Bosons with pair hopping on the edge-centred triangular lattice at filling 1

Each site of the infinite edge-centred triangular lattice (a B site divides each bond of a triangular lattice of A sites) holds any number of bosons, n = b†b. An A site (1/4 of all) has 6 neighbours, and a B site has 2 neighbours.
H = −Σ_⟨ij⟩ K_ij + Σ u_i, with K_ij = b_i†b_j + (1/8)b_i†²b_j² + h.c. and u = (3/2)n(n − 1).
Bound e, the lowest energy per site at mean density ⟨n⟩ = 1.

Bounds and percentage ranges are rounded outwards (lower ends down, upper ends up). Gaps and other percentages come from the printed numbers.

Anderson's bound writes H as a sum of overlapping cluster Hamiltonians h, each at least its lowest level. A chemical potential handles the density: replacing u by v = u + 1.5n shifts e by 1.5. Each h conserves N = Σ n, so small N can be diagonalized (levels at or near the minimum are rounded down, to certified floors). For the tail of large N, h is bounded by a sum of one-site floors, since K_ij ≤ κ_i + κ_j with κ = (7/8)n + (1/8)n².
A bond, from A to B, has h = −K₁₂ + (1/6)v₁ + ½v₂. On |0, 2⟩, |1, 1⟩, |2, 0⟩ it is [3, −√2, −1/4; −√2, 1, −√2; −1/4, −√2, 1]. For N = 0…7 the lowest levels are 0, −0.531, −0.8001, −0.795, −0.514, 0.043, 0.875, 1.982. For whole n the floor is 0.125n² − 0.875n ≥ n − 7 on A and 0.625n² − 0.875n ≥ n − 1.25 on B, so h ≥ N − 8.25, which is at least −0.25 from N = 8 on. So e ≥ −1.5 + 3/2 × (−0.8001) ≥ −2.701.

For the star of bonds around an A site, let h be u + 1.41n at the centre, plus the mean of 3u + 4.23n − 6K over its 6 neighbours. For N = 0…9 the lowest levels are 0, −1.417, −2.451, −3.227, −3.79, −4.159, −4.3411, −4.339, −4.154, −3.783, and none is below −3.228 from there to N = 16. For whole n the floor is 0.75n² − 5.34n ≥ 1.2n − 14.16 on the centre and 0.625n² − 0.92n ≥ 1.2n − 1.74 on each of 6 tips, so h ≥ 1.2N − 24.6, which is at least −4.2 from N = 17 on. The stars add up to H with u replaced by u + 1.41n, so e ≥ −1.41 + 1/4 × (−4.3411) ≥ −2.496.

Trial states bound e from above. The best Gutzwiller product of one-site states that was found has probabilities P(0), P(1), … ≈ 0.149, 0.382, 0.312, 0.123, 0.029, 0.005, <0.001, … with |⟨b⟩| = 1.22 on A, and 0.371, 0.458, 0.146, 0.023, 0.002, <0.001, … with |⟨b⟩| = 0.89 on B. From its unrounded amplitudes, on-site energy 1.1962 and hopping −3.5711 give e ≤ −2.374. Products of clusters of 2 and 1 sites, holding 1/6 of the bonds, give −2.379. Those of 4 sites, holding 1/2 of the bonds, give −2.389.

In the table, a cluster's bonds first have equal weights within a class, each with its share of its ends. Then each u, n and bond gets its own weight. The chemical potential is optimized for every entry. Sectors up to the listed N (lower for a row's smaller clusters) are certified one by one, on symmetric states, which hold the lowest level by Perron–Frobenius. Gaps from the reweighted bounds to −2.389 are relative to T = 3.56, the size of the hopping energy in the cluster product.
clusters | sites | N ≤ | states in the largest sector | e ≥ (equal) | e ≥ (reweighted) | gap | seconds
bonds | 2 | 24 | 25 | −2.698 | −2.698 | 8.7% | 0.09
hexagons | 6 | 24 | 20205 | −2.513 | −2.513 | 3.5% | 4
stars | 7, 3 | 28 | 6284 | −2.521 | −2.496 | 3.0% | 3

Once averaged over the lattice's symmetries, a state has the same ⟨n⟩, ⟨u⟩ and ⟨K⟩ throughout each class, and reweighting exploits that. The optimum of the equally weighted stars has these uncertified averages:
part | averages | its best share of the class's u or K
α: 1 A site of degree 6 | ⟨n⟩ = 1.52, ⟨u⟩ = 2.52 | 0.99
β: 6 B sites of degree 1 | ⟨n⟩ = 0.81, ⟨u⟩ = 0.57 | 0.99
6 bonds α–β | ⟨K⟩ = 2.35 | 0.99
γ: 1 B site of degree 2 | ⟨n⟩ = 0.86, ⟨u⟩ = 0.63 | 0.01
δ: 2 A sites of degree 1 | ⟨n⟩ = 1.57, ⟨u⟩ = 2.35 | 0.01
2 bonds γ–δ | ⟨K⟩ = 2.47 | 0.01
After reweighting, and leaving out any cluster whose bonds get almost no weight, ⟨u⟩ = 2.58 on A sites, ⟨u⟩ = 0.59 on B sites and ⟨K⟩ = 2.39 on bonds. Leaving the weights of n, of u or of the bonds unoptimized gives −2.511, −2.519 or −2.517. With all weights free, also making equivalent sites agree on every P(n) up to n = 4 adds nothing visible. Thus −2.496 ≤ e ≤ −2.389, and the Gutzwiller bound is too high by 0.42% to 3.5% of T.

With the hopping scaled by s, using reweighted bonds:
s | e ≥ | Gutzwiller e ≤ | its largest |⟨b⟩|
1/4 | −0.325 | −0.101 | 0.87
1/2 | −1.007 | −0.710 | 1.08
3/4 | −1.824 | −1.505 | 1.17
5/4 | −3.598 | −3.283 | 1.25
As e is concave in s, the true hopping energy at s = 1 is at least (−3.598 + 2.389)/0.25 = −4.836 and at most (−2.389 + 1.007)/0.5 = −2.764.